A two-electron CdTe quantum dot in a magnetic field

Two electrons move in a continuous plane with ħω₀ = 1 meV of parabolic confinement and a perpendicular field of 1 T. CdTe is modelled by one band with m* = 0.096, dielectric constant 10.2 and |g*| = 1.6, taking 1 hartree = 27211.4 meV and μ_B = 0.057884 meV/T as exact. Is the ground state a singlet or a triplet?

Bounds on ε, on energies and on the fields at which levels change order are rounded outwards (lower ones down, upper ones up). Percentages come from the printed bounds.

In meV, ½ħω_c = 0.057884 × 1/0.096 = 0.602958, ħω = √(1² + 0.602958²) = 1.16772, and the effective hartree is 27211.4 × 0.096/10.2² = 25.1086. So the relative motion is p² + r²/4 + λ/r with λ = √(25.1086/1.16772) = 4.63705. If λ/r raises its lowest level of angular momentum m by ε, the energy is 1.16772(2 + m + ε) − 0.602958m, less 1.6 × 0.057884 × 1 = 0.092614 for the triplets of odd m. Only m ≥ 0 can win.

In the free state, Bazley gives ε ≥ min(λ/⟨r⟩, 2), and first order ε ≤ λ⟨r⟩/(2m + 1). The tangent 1/r ≥ 3/2a − r²/2a³ leaves an oscillator.
m | ⟨r⟩ | Bazley | a | tangent | first order
0 | √(π/2) | 2.000 | 2.2 | 3.1616 + 1(√0.1290 − 1), so 2.520 | 5.812
1 | (3/2)√(π/2) | 2.000 | 2.5 | 2.7822 + 2(√0.4065 − 1), so 2.057 | 2.906
2 | (15/8)√(π/2) | 1.973 | 2.8 | 2.4841 + 3(√0.5775 − 1), so 1.763 | 2.180

Now let f be that state times n powers of r. Rayleigh–Ritz gives upper bounds, and the inner projection λ/r ≥ λ|g⟩⟨g|r|g⟩⁻¹⟨g|, on the functions g = (free Hamiltonian − energy)f, gives lower ones.
m | at λ = 0 | simple bounds | n = 8
0 | 2.335 | [5.278, 9.123] | [6.02598, 6.02599]
1 | 2.808 | [5.209, 6.201] | [5.61768, 5.61769]
2 | 3.465 | [5.768, 6.011] | [5.77604, 5.77605]
The tangent at a = 3.1 puts m = 3 above 5.762 even with the Zeeman term, and rises by about 0.37 for each further m. So the ground state is the m = 1 triplet, with the m = 2 singlet 0.15835 to 0.15837 meV higher. Of the listed m, the simple bounds would leave m = 0, 1 and 2 open.

The first five m have these energies at other fields, where a higher m may lie lower.
B (T) | ħω | λ | m = 0 | m = 1 | m = 2 | m = 3 | m = 4
0 | √(1 + 0²) = 1.000 | 5.011 | [5.337, 5.338] | [5.570, 5.571] | [6.124, 6.125] | [6.839, 6.840] | [7.641, 7.642]
0.25 | √(1 + 0.15074²) = 1.0113 | 4.983 | [5.384, 5.385] | [5.447, 5.448] | [5.881, 5.882] | [6.431, 6.432] | [7.115, 7.116]
0.5 | √(1 + 0.30148²) = 1.0445 | 4.903 | [5.521, 5.522] | [5.421, 5.422] | [5.750, 5.751] | [6.154, 6.155] | [6.739, 6.740]
1.5 | √(1 + 0.90444²) = 1.3483 | 4.315 | [6.747, 6.748] | [6.052, 6.053] | [6.082, 6.083] | [6.043, 6.044] | [6.389, 6.390]
2 | √(1 + 1.206²) = 1.567 | 4.003 | [7.596, 7.597] | [6.631, 6.632] | [6.563, 6.564] | [6.360, 6.361] | [6.648, 6.649]
3 | √(1 + 1.809²) = 2.067 | 3.485 | [9.470, 9.471] | [7.999, 8.000] | [7.791, 7.792] | [7.324, 7.325] | [7.556, 7.557]

These selected pairs of levels provably change order:
m | n | between (T) | width/upper end | time
0 and 1 | 2 | not resolved | – | –
0 and 1 | 3 | 0.331 and 0.353 | 6.2% | 0.26 s
0 and 1 | 4 | 0.34512 and 0.34518 | 0.017% | 0.24 s
0 and 1 | 6 | 0.34514 and 0.34515 | 0.0029% | 0.20 s
1 and 3 | 8 | 1.48426 and 1.48427 | 0.00067% | 0.23 s
1 and 2 | 8 | 1.63941 and 1.63942 | 0.00061% | 0.23 s